A contact force in a quartic potential

(a) A particle on the line has H = −d²/dx² + 2δ(x) + V with V = x⁴/4 (ħ²/2m = 1). Enclose its lowest energy E₀.
(b) As in (a), with V = x⁴/2.

Bounds are rounded outwards (lower ones down, upper ones up). Gaps and percentages come from the rounded numbers as printed.

(a) The ground state is even, so work on x > 0. The energy is ∫(ψ′² + Vψ²) + ψ(0)². Completing the square with any W gives ∫((ψ′ + Wψ)² + Uψ²), with U = V + W′ − W², plus a boundary term. The boundary term is (W(0) + 1)ψ(0)², so W(0) = −1 gives E₀ ≥ inf U.

With W = ax − 1, inf U is largest near a = 1.61. For W = 8x/5 − 1, U = x⁴/4 + 8/5 − (64x²/25 − 16x/5 + 1), and
  U − 3/5 = x⁴/4 − 64x²/25 + 16x/5 = (1/4)x²(x − 2)² + x(x − 89/50)² + 79x/2500 ≥ 0
so E₀ ≥ 3/5 = 0.6.

With W = −1 + ax + bx², inf U is largest near a = 1.92 and b = −0.421. For W = −1 + 15x/8 − 3x²/8, U = x⁴/4 + 15/8 − 3x/4 − (9x⁴/64 − 45x³/32 + 273x²/64 − 15x/4 + 1), and
  U − 5/6 = 7x⁴/64 + 45x³/32 − 273x²/64 + 3x + 1/24 = (x − 4/3)²(7x²/64 + 163x/96 + 3/128) + 17x²/384 + 19x/432 ≥ 0
so E₀ ≥ 5/6 > 0.83.

Upper bound. In this form of the energy a trial state needs no condition at 0. Take ψ = (1 + 3x)φ with φ = e^(−3x/2), so that ψ′/φ = 3/2 − 9x/2. Averaging over the normalized φ², ⟨xⁿ⁺¹⟩/⟨xⁿ⟩ = (n + 1)/3, so ⟨x⟩ = 1/3, ⟨x²⟩ = 2/9, ⟨x⁴⟩ = 8/27, ⟨x⁵⟩ = 40/81 and ⟨x⁶⟩ = 80/81. Then
  norm = ⟨9x² + 6x + 1⟩ = 2 + 2 + 1 = 5
  kinetic = ⟨81x²/4 − 27x/2 + 9/4⟩ = 9/2 − 9/2 + 9/4 = 9/4
  potential = ⟨9x⁶/4 + 3x⁵/2 + x⁴/4⟩ = 20/9 + 20/27 + 2/27 = 82/27
Also ψ(0)²/∫φ² = 3, so E₀ ≤ (9/4 + 82/27 + 3)/5 = 179/108 < 1.66.

Take ψ = (1 + 3x + 9x²)φ with φ = e^(−5x/2), so that ψ′/φ = −45x²/2 + 21x/2 + 1/2. Averaging over the normalized φ², ⟨xⁿ⁺¹⟩/⟨xⁿ⟩ = (n + 1)/5, so ⟨x⟩ = 1/5, ⟨x²⟩ = 2/25, ⟨x³⟩ = 6/125, ⟨x⁴⟩ = 24/625, ⟨x⁵⟩ = 24/625, ⟨x⁶⟩ = 144/3125, ⟨x⁷⟩ = 1008/15625 and ⟨x⁸⟩ = 8064/78125. Then
  norm = ⟨81x⁴ + 54x³ + 27x² + 6x + 1⟩ = 1944/625 + 324/125 + 54/25 + 6/5 + 1 = 6289/625
  kinetic = ⟨2025x⁴/4 − 945x³/2 + 351x²/4 + 21x/2 + 1/4⟩ = 486/25 − 567/25 + 351/50 + 21/10 + 1/4 = 613/100
  potential = ⟨81x⁸/4 + 27x⁷/2 + 27x⁶/4 + 3x⁵/2 + x⁴/4⟩ = 163296/78125 + 13608/15625 + 972/3125 + 36/625 + 6/625 = 260886/78125
Also ψ(0)²/∫φ² = 5, so E₀ ≤ (613/100 + 260886/78125 + 5)/(6289/625) < 1.44.

So 0.83 ≤ E₀ ≤ 1.44, a gap of 45% of the zero-point energy. Numerically (uncertified) E₀ ≈ 1.349. On the same scale the lower bounds 0.60 and 0.83 miss it by 56% and 38%, and the upper bounds 1.66 and 1.44 by 23% and 6.7%.

(b) The boundary term is (W(0) + 1)ψ(0)², so W(0) = −1 gives E₀ ≥ inf U.

With W = ax − 1, inf U is largest near a = 1.92. For W = 11x/6 − 1, U = x⁴/2 + 11/6 − (121x²/36 − 11x/3 + 1), and
  U − 5/6 = x⁴/2 − 121x²/36 + 11x/3 = x(x − 3/2)²(x/2 + 3/2) + x²/72 + 7x/24 ≥ 0
so E₀ ≥ 5/6 > 0.83.

With W = −1 + ax + bx², inf U is largest near a = 2.18 and b = −0.464. For W = −1 + 9x/4 − x²/2, U = x⁴/2 + 9/4 − x − (x⁴/4 − 9x³/4 + 97x²/16 − 9x/2 + 1), and
  U − 311/288 = x⁴/4 + 9x³/4 − 97x²/16 + 7x/2 + 49/288 = (x − 7/6)²(x²/4 + 17x/6 + 7/72) + (1/9)(x − 7/12)² ≥ 0
so E₀ ≥ 311/288 > 1.07.

Upper bound. Take ψ = (1 + 4x)φ with φ = e^(−2x), so that ψ′/φ = 2 − 8x. Averaging over the normalized φ², ⟨xⁿ⁺¹⟩/⟨xⁿ⟩ = (n + 1)/4, so ⟨x⟩ = 1/4, ⟨x²⟩ = 1/8, ⟨x⁴⟩ = 3/32, ⟨x⁵⟩ = 15/128 and ⟨x⁶⟩ = 45/256. Then
  norm = ⟨16x² + 8x + 1⟩ = 2 + 2 + 1 = 5
  kinetic = ⟨64x² − 32x + 4⟩ = 8 − 8 + 4 = 4
  potential = ⟨8x⁶ + 4x⁵ + x⁴/2⟩ = 45/32 + 15/32 + 3/64 = 123/64
Also ψ(0)²/∫φ² = 4, so E₀ ≤ (4 + 123/64 + 4)/5 = 127/64 < 1.99.

Take ψ = (1 + 3x + 9x²)φ with φ = e^(−5x/2), so that ψ′/φ = −45x²/2 + 21x/2 + 1/2. Averaging over the normalized φ², ⟨xⁿ⁺¹⟩/⟨xⁿ⟩ = (n + 1)/5, so ⟨x⟩ = 1/5, ⟨x²⟩ = 2/25, ⟨x³⟩ = 6/125, ⟨x⁴⟩ = 24/625, ⟨x⁵⟩ = 24/625, ⟨x⁶⟩ = 144/3125, ⟨x⁷⟩ = 1008/15625 and ⟨x⁸⟩ = 8064/78125. Then
  norm = ⟨81x⁴ + 54x³ + 27x² + 6x + 1⟩ = 1944/625 + 324/125 + 54/25 + 6/5 + 1 = 6289/625
  kinetic = ⟨2025x⁴/4 − 945x³/2 + 351x²/4 + 21x/2 + 1/4⟩ = 486/25 − 567/25 + 351/50 + 21/10 + 1/4 = 613/100
  potential = ⟨81x⁸/2 + 27x⁷ + 27x⁶/2 + 3x⁵ + x⁴/2⟩ = 326592/78125 + 27216/15625 + 1944/3125 + 72/625 + 12/625 = 521772/78125
Also ψ(0)²/∫φ² = 5, so E₀ ≤ (613/100 + 521772/78125 + 5)/(6289/625) < 1.77.

So 1.07 ≤ E₀ ≤ 1.77, a gap of 43% of the zero-point energy. Numerically (uncertified) E₀ ≈ 1.636. On the same scale the lower bounds 0.83 and 1.07 miss it by 49% and 35%, and the upper bounds 1.99 and 1.77 by 22% and 8.2%.